Delsarte–Yudin bounds for 42 particles on the sphere S² with the Hertzian repulsion max(0, 1 − r/1.1)^(5/2)

N = 42 classical particles lie on the unit sphere in ℝ³, and r is the chord between two. The energy E sums max(0, 1 − r/1.1)^(5/2) over all 861 pairs, and E₀ is its minimum. Particles may coincide.

Bounds are rounded outwards (lower ones down, upper ones up). Gaps and the slack on the trial come from the printed bounds.

Write max(0, 1 − r/1.1)^(5/2) as f(t), with t = x·y = 1 − r²/2. The zonal polynomials of S² are P₁ = t, P₂ = (3t² − 1)/2, P₃ = (5t³ − 3t)/2, P₄ = (35t⁴ − 30t² + 3)/8, P₅ = (63t⁵ − 70t³ + 15t)/8, … By the addition theorem, each structure factor S_k = 1 + (1/21) Σ_pairs P_k(t) is a sum of squares. For h = Σ c_k P_k,
E = 882 c₀ − 21 h(1) + Σ_pairs (f − h) + 21 Σ_(k≥1) c_k S_k,
so E₀ ≥ 882 c₀ − 21 h(1) if h ≤ f and c₁, c₂, … ≥ 0. Numerically f = 0.0384 + 0.104 P₁ + 0.139 P₂ + 0.141 P₃ + 0.117 P₄ + 0.0844 P₅ + 0.0560 P₆ + 0.0381 P₇ + 0.0294 P₈ + … No coefficient with 1 ≤ k ≤ 20 is below −10⁻⁵.

Linear programs find h, and interval arithmetic proves h ≤ f. The dual optimum (uncertified) gives a particle w partners at each contact point t, and its first negative S_k shows the least degree worth trying next. Up to degree 2 nothing beats h = 0 noticeably.
degree | t (w) with w ≥ 0.01 | f(t) | lower bound | next S_k ≤ −0.002 (k ≤ 30) | seconds
3 | −0.589 (20.4), 0.536 (20.6) | 0, 0.005 | 2.3 | S₄ = −14 | 0.05
4 | −1 (4.5), −0.311 (20.9), 0.644 (15.6) | 0, 0, 0.026 | 8.5 | S₅ = −15 | 0.03
5 | −0.782 (11.3), −0.032 (18.1), 0.723 (11.6) | 0, 0, 0.059 | 14.54 | S₆ = −11 | 0.03
7 | −0.877 (6.5), −0.418 (11.9), 0.139 (9.9), 0.481 (6.3), 0.818 (6.4) | 0, 0, 0, 0.001, 0.137 | 18.596 | S₈ = −4.8 | 0.04
9 | −1 (1), −0.833 (5.9), −0.46 (9.5), 0.025 (10.4), 0.488 (8.7), 0.834 (5.6) | 0, 0, 0, 0, 0.002, 0.156 | 18.695 | S₁₀ = −0.42 | 0.04
12 | −0.963 (2.1), −0.782 (5.7), −0.428 (8.9), 0.033 (10), 0.485 (8.7), 0.833 (5.7) | 0, 0, 0, 0, 0.002, 0.155 | 18.697 | S₁₄ = −5.7 | 0.05
30 | −0.999 (0.95), …, 0.304 (0.78), 0.459 (6.4), 0.577 (2.2), 0.835 (5.5) | 0, …, 0, 0.001, 0.011, 0.158 | 18.7545 | – | 0.09

The best of 300 descents has, numerically, the point group D5h, 5 kinds of site (10 + 10 + 10 + 10 + 2) and the Delaunay coordinations 5 (×12), 6 (×30), with t from −1 to 0.850. Its S_k start 0, 5.8×10⁻⁵, 0, 4.4×10⁻⁶, 0.0013, 0.028, 0.027, 3.0×10⁻⁵. Its verified energy gives 18.7545 ≤ E₀ ≤ 18.8244. Random positions average 33.07, so the correlation energy (the amount that the upper bound saves) is 14.25. Relative to the correlation energy, the gap is 116% at degree 3, 72% at 4, 30% at 5, 1.6% at 7, 0.91% at 9, 0.89% at 12 and 0.49% at 30.

A short certificate is exactly
h = 0.034068 + 0.0912 P₁ + 0.12024 P₂ + 0.11672 P₃ + 0.08946 P₄ + 0.05435 P₅ + 0.02524 P₆ + 0.00815 P₇ + 0.0014 P₈,
with h ≤ f proved on 33 subintervals. It has h(1) = 0.540828 against f(1) = 1, so E₀ ≥ 18.690. Its slack on the trial is 0.134. From unrounded values, the S_k supply 15.7% of that, including S₆ (11.1%) and S₇ (3.4%). The table shares out the rest, assigning the trial's pairs to the nearest local minimum of f − h.
t | P₁, P₂, P₃, P₄, P₅, P₆, P₇, P₈ | f | h | pairs | share of slack
−1 | −1, 1, −1, 1, −1, 1, −1, 1 | 0 | −0.000012 | 26 | 0.4%
−0.829 | −0.829, 0.531, −0.181, −0.136, 0.347, −0.415, 0.341, −0.167 | 0 | −0.000007 | 110 | 0.8%
−0.456 | −0.456, −0.188, 0.447, −0.216, −0.181, 0.331, −0.125, −0.182 | 0 | −0.000001 | 215 | 2.2%
0.024 | 0.024, −0.499, −0.036, 0.373, 0.045, −0.309, −0.052, 0.268 | 0 | −0.000007 | 180 | 2.2%
0.488 | 0.488, −0.143, −0.441, −0.27, 0.116, 0.329, 0.198, −0.106 | 0.001814 | 0.001806 | 210 | 55.9%
0.834 | 0.834, 0.543, 0.199, −0.117, −0.335, −0.414, −0.355, −0.193 | 0.156475 | 0.156466 | 120 | 22.8%

The same h gives E₀ ≥ 0.017034N² − 0.270414N for every N.
N | lower | upper
40 | 16.437 | 16.572
41 | 17.547 | 17.683
42 | 18.690 | 18.8244
43 | 19.868 | 20.003
44 | 21.079 | 21.212